How small can the curium atom be?

The curium atom has 96 electrons and a fixed nucleus, with H = Σᵢ(−½∇ᵢ² − 96/rᵢ) + W (continuum, nonrelativistic, atomic units), where W sums 1/rᵢⱼ over 4560 pairs. What do bounds on energies prove about ⟨Σrᵢ⟩, ⟨Σrᵢ²⟩ and ⟨Σ1/rᵢ²⟩ in an exact ground state, of energy E?

Bounds are rounded outwards (lower ones down, upper ones up), as are the two percentages that pin ⟨Σ1/rᵢ²⟩. The gap and percentages come from the printed numbers.

The Hartree–Fock determinant [Rn] 5f⁹ 7s ⁷H° gives E ≤ −28392. So for an observable A and any number t, a lower bound L on H + tA gives, in the ground state, t⟨A⟩ ≥ L − E ≥ L + 28392. Smearing the 96 electrons to Gaussians of width s lowers their repulsion, and their difference from a screening charge (charges q shaped like exp(−r²/a²)) has a positive Coulomb energy. Dropping that square gives Onsager's inequality W ≥ Σᵢu(rᵢ) − D, with u(r) = maxₛ[Σq erf(r/√(a² + s²))/r − 1/(√(2π)s)] and D = ΣΣqq′/√(π(a² + a′²)). That leaves independent electrons, whose lowest levels we add up. At t = 0, (q, a) = (3.8, 0.022), (16, 0.083), (38.9, 0.26), (35.2, 0.86) gives D ≤ 11031.12 (the unrounded sum of self-energies near 262, 1230, 2322, 575 and cross terms near 799, 639, 175, 2573, 736, 1720). At a few radii, with one term for each Gaussian and the smeared electron's self-energy last, adding the terms as rounded:

r | best s | u(r) | screened charge 96 − ru
0.01 | 0.011 | 165 + 215 + 169 + 46 − 36 = 559 | 90.4
0.03 | 0.016 | 112 + 205 + 168 + 46 − 25 = 506 | 80.8
0.1 | 0.035 | 38.0 + 141.4 + 159.6 + 45.9 − 11.4 = 373.5 | 58.7
0.3 | 0.082 | 12.7 + 53.3 + 114.2 + 44.2 − 4.9 = 219.5 | 30.2
1 | 0.29 | 3.80 + 16.00 + 38.89 + 31.00 − 1.38 = 88.31 | 7.7
3 | 1.2 | 1.27 + 5.33 + 12.96 + 11.69 − 0.33 = 30.92 | 3.2
10 | 4.2 | 0.380 + 1.599 + 3.887 + 3.517 − 0.095 = 9.288 | 3.1

Lower bounds on the filled levels of −½∇² − 96/r + u are 1s² −4064.84, 2s² −716.38, 2p⁶ −696.09, 3s² −184.90, 3p⁶ −174.40, 3d¹⁰ −154.27, 4s² −48.10, 4p⁶ −43.09, 4d¹⁰ −33.61, 4f¹⁴ −20.41, 5s² −10.67, 5p⁶ −8.62, 5d¹⁰ −4.98, 6s² −1.72, 6p⁶ −1.23, 5f¹⁰ −0.75, so E ≥ −17815.64 − 11031.12 ≥ −28847. That gap, 455 or 1.6% of the upper bound's size, gets divided by t, so t can't be small, while a large t distorts the atom.

The virial theorem puts the kinetic energy at T ≤ 28847. Hardy's inequality gives ⟨Σ1/rᵢ²⟩ ≤ 8T ≤ 230776. Filling oscillator shells, 2 × 1.5 + 6 × 2.5 + 12 × 3.5 + 20 × 4.5 + 30 × 5.5 + 26 × 6.5 = 484, gives ⟨Σrᵢ²⟩ ≥ 484²/2T ≥ 4. Filling hydrogenic ones gives ⟨Σ1/rᵢ⟩ ≤ 2√((2/2 + 8/8 + 18/18 + 32/32 + 36/50)T) ≤ 738, so ⟨Σrᵢ⟩ ≥ 96²/738 ≥ 12.4. Adding tA to the one-electron potential, and refitting the screening, gives, around the best t:

A | t | L | ⟨A⟩
Σ1/rᵢ² | −0.02 | −29926 | ≤ 76700
Σ1/rᵢ² | −0.05 | −32031 | ≤ 72780
Σ1/rᵢ² | −0.1 | −38915 | ≤ 105230
Σ1/rᵢ² | 0.03 | −27528 | ≥ 28800
Σ1/rᵢ² | 0.07 | −26137 | ≥ 32214
Σ1/rᵢ² | 0.15 | −24080 | ≥ 28746
Σrᵢ | 50 | −26873 | ≥ 30.3
Σrᵢ | 100 | −25222 | ≥ 31.7
Σrᵢ | 200 | −22261 | ≥ 30.6
Σrᵢ² | 50 | −27689 | ≥ 14
Σrᵢ² | 100 | −26901 | ≥ 14
Σrᵢ² | 200 | −25613 | ≥ 13

With the term 100r², (q, a) = (2.4, 0.018), (9.5, 0.057), (25.5, 0.16), (58.4, 0.41) gives D ≤ 13883.67 and, per electron, the lower bounds 1s² −4017.57, 2s² −669.76, 2p⁶ −649.19, 3s² −140.28, 3p⁶ −129.70, 3d¹⁰ −109.29, 4s² −4.13, 4p⁶ 0.89, 4d¹⁰ 10.41, 4f¹⁴ 23.53, 5s² 45.91, 5p⁶ 48.43, 5d¹⁰ 52.97, 5f¹⁴ 58.36, 5g⁴ 61.31, so H + tA ≥ −13016.48 − 13883.67 ≥ −26901. Hence ⟨Σrᵢ²⟩ ≥ (−26901 + 28392)/100 ≥ 14. Compared with t = 0, this filling has 4 more in 5f and 4 more in 5g, with 2 fewer in 6s and 6 fewer in 6p.

With the term 100r, (q, a) = (2.5, 0.018), (9.5, 0.058), (27.1, 0.16), (56.7, 0.42) gives D ≤ 13938.95 and, per electron, the lower bounds 1s² −4011.58, 2s² −660.67, 2p⁶ −640.87, 3s² −125.74, 3p⁶ −115.60, 3d¹⁰ −96.22, 4s² 16.48, 4p⁶ 21.35, 4d¹⁰ 30.53, 4f¹⁴ 43.03, 5s² 67.41, 5p⁶ 69.83, 5d¹⁰ 74.21, 5f¹⁴ 79.61, 5g⁴ 83.89, so H + tA ≥ −11282.22 − 13938.95 ≥ −25222. Hence ⟨Σrᵢ⟩ ≥ (−25222 + 28392)/100 ≥ 31.7.

The term −0.05/r² lowers the effective l of s states to √(¼ − 0.1) − ½ = −0.11. Then (q, a) = (3.6, 0.019), (15.4, 0.077), (39.2, 0.25), (35.8, 0.85) gives D ≤ 11269.62 and, per electron, the lower bounds 1s² −5280.25, 2s² −837.18, 2p⁶ −723.05, 3s² −211.36, 3p⁶ −179.38, 3d¹⁰ −155.41, 4s² −55.05, 4p⁶ −44.13, 4d¹⁰ −33.58, 4f¹⁴ −19.95, 5s² −12.50, 5p⁶ −8.83, 5d¹⁰ −4.90, 6s² −1.95, 6p⁶ −1.21, 7s² −0.64, 5f⁸ −0.63, so H + tA ≥ −20760.70 − 11269.62 ≥ −32031. Hence ⟨Σ1/rᵢ²⟩ ≤ (−32031 + 28392)/(−0.05) ≤ 72780.

For comparison, per electron in the determinant's (not canonical) orbitals:

subshell | ⟨1/r²⟩ | ⟨r⟩ | ⟨r²⟩
1s | 18253 | 0.0157 | 0.000332
2s | 2078 | 0.0657 | 0.00506
2p | 695 | 0.0554 | 0.00371
3s | 491 | 0.163 | 0.0303
3p | 165 | 0.154 | 0.0276
3d | 96.8 | 0.134 | 0.0208
4s | 136 | 0.345 | 0.134
4p | 45.5 | 0.344 | 0.134
4d | 25.7 | 0.338 | 0.131
4f | 16.0 | 0.322 | 0.120
5s | 35.8 | 0.706 | 0.556
5p | 11.7 | 0.734 | 0.603
5d | 5.81 | 0.814 | 0.752
5f | 2.18 | 1.18 | 1.71
6s | 5.73 | 1.68 | 3.15
6p | 1.63 | 1.91 | 4.14
7s | 0.293 | 5.91 | 39.7
sum over all 96 | 49039 | 59.0 | 103

So ⟨Σ1/rᵢ²⟩, of which 1s supplies 74%, is pinned between 65% and 149% of the determinant's value. The bound on ⟨Σrᵢ⟩ reaches 54% (from T alone, 21%), and that on ⟨Σrᵢ²⟩, of which 7s supplies 39%, reaches 14% (from T alone, 3.9%). Neither gets an upper bound, since for t < 0 the energy is unbounded below.